The order of the low levels of HeH₃³⁺ (regular tetrahedron, R = 3 bohr)

Two electrons move in the continuum around fixed nuclei: He, H(1), H(2) and H(3) form a regular tetrahedron of edge R, where R = 3. In atomic units Ĥ = h₁ + h₂ + 1/r₁₂, with h = −∇²/2 − 2/r_He − 1/r_H(1) − 1/r_H(2) − 1/r_H(3). Energies omit the nuclear repulsion, 3·1/3 + 3·2/3 = 3. The point group is C3v, with He at (0, 0, 1.47), H(1) at (1.73, 0, −0.98), H(2) at (−0.87, 1.50, −0.98) and H(3) at (−0.87, −1.50, −0.98). Levels are numbered 1¹A₁, 2¹A₁, … in each sector. How much of their order can be proved?

Bounds are rounded outwards (lower ones down, upper ones up). Gaps come from the printed numbers.

The states of h below −0.6 are counted by the eigenvalues above 1 of its Birman–Schwinger kernel. Expanding that in 2024 Sturmians, with a bound on the rest, shows that eigenvalue number 28 is at most 0.963, so there are only 27: 10×a₁ + 8×e + a₂. Gaussian orbitals |i⟩ approximate those, and 3×a₁ + 2×e more allow for correlation. Bounds on their residuals prove h ≥ Σ eᵢ|i⟩⟨i| − 0.6(1 − P), where P projects on all 34. These are the main ones used below, with their radius about the centre of charge, their mean inverse distance from each kind of centre (which shows where they sit) and their e:

orbital | √⟨r²⟩ | ⟨1/r_He⟩ | ⟨1/r_H(1)⟩ | e
1a₁ | 1.64 | 1.97 | 0.34 | −3.0129
2a₁ | 1.92 | 0.48 | 0.59 | −2.0383
1e | 2.25 | 0.40 | 0.58 | −1.7277
3a₁ | 2.58 | 0.53 | 0.41 | −1.2911
2e | 2.6 | 0.53 | 0.40 | −1.2904
4a₁ | 3.1 | 0.52 | 0.31 | −1.2545
3e | 3.1 | 0.34 | 0.37 | −1.0917
5a₁ | 3.5 | 0.41 | 0.33 | −1.0335
4e | 4.2 | 0.28 | 0.29 | −0.8958

Without repulsion a configuration has its bare energy, the sum of its e. A state with an electron outside P is only known to lie above −3.0129 − 0.6 = −3.6129, a ceiling on every bound from these orbitals. Bazley's projection restores part of the repulsion: by Cauchy–Schwarz, 1/r₁₂ is at least the operator that is (Q r₁₂ Q)⁻¹ on a set Q of configurations and 0 elsewhere, so that replacement lowers every level. Here Q holds all 1156 products, and the true Ĥ in the same space gives upper bounds (36 s). Each gap is relative to the level's distance below the one-electron ion at −3.012.

level | leading configuration (uncertified) | its bare energy | lower | upper | gap
1¹A₁ | (1a₁)² 81% | −3.0129 − 3.0129 = −6.0258 | −5.048 | −4.975 | 3.7%
1³A₁ | 1a₁ 2a₁ 98% | −3.0129 − 2.0383 = −5.0512 | −4.669 | −4.663 | 0.36%
2¹A₁ | 1a₁ 2a₁ 79% | −3.0129 − 2.0383 = −5.0512 | −4.596 | −4.561 | 2.3%
1³E | 1a₁ 1e 97% | −3.0129 − 1.7277 = −4.7406 | −4.382 | −4.373 | 0.66%
1¹E | 1a₁ 1e 95% | −3.0129 − 1.7277 = −4.7406 | −4.373 | −4.363 | 0.74%
2³A₁ | 1a₁ 3a₁ 61% | −3.0129 − 1.2911 = −4.3040 | −3.933 | −3.924 | 0.99%
3¹A₁ | 1a₁ 4a₁ 44% | −3.0129 − 1.2545 = −4.2674 | −3.894 | −3.872 | 2.6%
3³A₁ | 1a₁ 4a₁ 60% | −3.0129 − 1.2545 = −4.2674 | −3.887 | −3.876 | 1.3%
2³E | 1a₁ 2e 83% | −3.0129 − 1.2904 = −4.3033 | −3.882 | −3.868 | 1.6%
4¹A₁ | 1a₁ 3a₁ 39% | −3.0129 − 1.2911 = −4.3040 | −3.866 | −3.849 | 2.0%
2¹E | 1a₁ 2e 59% | −3.0129 − 1.2904 = −4.3033 | −3.858 | −3.839 | 2.3%
3³E | 1a₁ 3e 84% | −3.0129 − 1.0917 = −4.1046 | −3.794 | −3.785 | 1.2%
3¹E | 1a₁ 3e 63% | −3.0129 − 1.0917 = −4.1046 | −3.783 | −3.770 | 1.7%
4³A₁ | 1a₁ 5a₁ 82% | −3.0129 − 1.0335 = −4.0464 | −3.717 | −3.707 | 1.4%
5¹A₁ | 1a₁ 5a₁ 63% | −3.0129 − 1.0335 = −4.0464 | −3.692 | −3.670 | 3.3%
4³E | 1a₁ 4e 92% | −3.0129 − 0.8958 = −3.9087 | −3.668 | −3.643 | 4.0%
4¹E | 1a₁ 4e 88% | −3.0129 − 0.8958 = −3.9087 | −3.666 | −3.638 | 4.5%

The same calculation puts every other level at −3.624 or above, so exactly 5·1 + 4·2 + 4·3 + 4·6 = 49 states lie lower, counting each level's spin and spatial degeneracy. The proved order is 1¹A₁ < 1³A₁ < 2¹A₁ < {1³E, 1¹E} < 2³A₁ < {3¹A₁, 3³A₁, 2³E} < {4¹A₁, 2¹E} < 3³E < 3¹E < 4³A₁ < 5¹A₁ < {4³E, 4¹E}, with overlapping enclosures in braces. Repulsion puts 3³A₁ below 2¹E, although 1a₁ 4a₁ starts 0.0359 above 1a₁ 2e.

Separate Temple–Lehmann bounds with correlated Gaussians narrow 1¹A₁ to [−4.983297, −4.983175], 1³A₁ to [−4.6644325, −4.6643697] and 1³E to [−4.375502, −4.375207]. That sharpens the order to 1¹A₁ < 1³A₁ < 2¹A₁ < 1³E < 1¹E < 2³A₁ < {3¹A₁, 3³A₁, 2³E} < {4¹A₁, 2¹E} < 3³E < 3¹E < 4³A₁ < 5¹A₁ < {4³E, 4¹E}.

Where one configuration makes up at least half of both a triplet and a singlet of the same symmetry, the best of these enclosures test Hund's rule. The means are those of the pure configuration in each spin:

configuration | levels | ⟨r₁₂⟩ | ⟨1/r₁₂⟩ | singlet − triplet | lower level
1a₁ 2a₁ | 1³A₁, 2¹A₁ | 2.77, 2.65 | 0.405, 0.489 | [0.0683697, 0.1034325] | triplet
1a₁ 1e | 1³E, 1¹E | 2.91, 2.85 | 0.387, 0.413 | [0.002207, 0.012502] | triplet
1a₁ 2e | 2³E, 2¹E | 2.60, 2.46 | 0.472, 0.554 | [0.010, 0.043] | triplet
1a₁ 3e | 3³E, 3¹E | 3.42, 3.41 | 0.333, 0.342 | [0.002, 0.024] | triplet
1a₁ 5a₁ | 4³A₁, 5¹A₁ | 3.44, 3.42 | 0.349, 0.390 | [0.015, 0.047] | triplet
1a₁ 4e | 4³E, 4¹E | 4.34, 4.33 | 0.274, 0.284 | [−0.023, 0.030] | undecided